Is there a bond in the 8kσ state of BHe⁶⁺?

An electron in ℝ³ has H = −½Δ − 5/r_A − 2/r_B in atomic units, with A and B fixed R apart. In ξ = (r_A+r_B)/R and η = (r_B−r_A)/R, the level that becomes 8k in the united atom, 8kσ, has axial angular momentum m = 0, no node in ξ and 7 nodes in η. With its energy E(R), does W = E + 10/R have a well, or dip under its limit at infinite R?

Bounds are rounded outwards (lower ones down, upper ones up), with distances after "good to" rounded up. The percentage and the limit on t come from the printed numbers, and are rounded down.

The levels 1sσ, 2pσ, … differ only in η nodes and never cross. At large R the first 7 go to A's n = 1 to 5 and B's n = 1 to 2, so 8kσ ends at −25/72 on A, with n = 6 and parabolic numbers n₁ = 0, n₂ = 5. There W ≈ −25/72 + 8/R − 18/R² − 828/(5R³) (uncertified), which repels at long range through the charges 2 and 4 of the fragments.

With E = −2p²/R², 2r_Ar_B(H−E) is the sum of X = −∂(ξ²−1)∂ + p²(ξ²−1) − 7Rξ on ξ > 1 and Y = −∂(1−η²)∂ + p²(1−η²) − 3Rη on |η| < 1. X's lowest eigenvalue α and Y's eighth β grow with p and cancel at the level, so 8kσ lies above a trial energy exactly when α + β > 0 there. On Laguerre and Legendre series, X and Y are diagonal plus a sum of squares. Dropping the squares beyond a cut gives exact floors under α and β, and zeroing the coefficients beyond it gives ceilings. At R = 15, cuts at N Laguerre and L Legendre terms give:
N | L | W ≥ | W ≤ | above −25/72?
2 | 9 | −0.404 | 0.182 | undecided
2 | 11 | −0.095 | 0.102 | yes
3 | 13 | 0.054 | 0.076 | yes
3 | 15 | 0.070 | 0.072 | yes

By the virial theorem the product RE falls as R grows, with slope −⟨−½Δ⟩. So a floor under E at R keeps W ≥ −25/72 inwards as far as (RE + 10)/(−25/72). From R = 100:
E(100) ≥ −0.37, so RW ≥ 100×(−0.37) + 10 = −27, good to 78.
E(78) ≥ −0.377, so RW ≥ 78×(−0.377) + 10 = −19.406, good to 56.
E(56) ≥ −0.39, so RW ≥ 56×(−0.39) + 10 = −11.84, good to 35.
E(35) ≥ −0.426, so RW ≥ 35×(−0.426) + 10 = −4.91, good to 15.
E(15) ≥ −0.596, so RW ≥ 15×(−0.596) + 10 = 1.06, which isn't negative.
These 5 steps (40 ms) prove W ≥ −25/72 for all R ≤ 100. They exclude neither a well above −25/72 nor one beyond 100. The 8/R alone would allow steps of 8/(25/72) ≈ 23; the first is 22, and the shortest but the last 20.

At R = 15, E ≤ −0.5950 lies at least 0.247 under −25/72, which is at least 37% of the repulsion 10/15. Multiplying both charges by t and dividing R by t multiplies E by t² and the repulsion by t³, so 8kσ would dip under its limit for t < 0.37.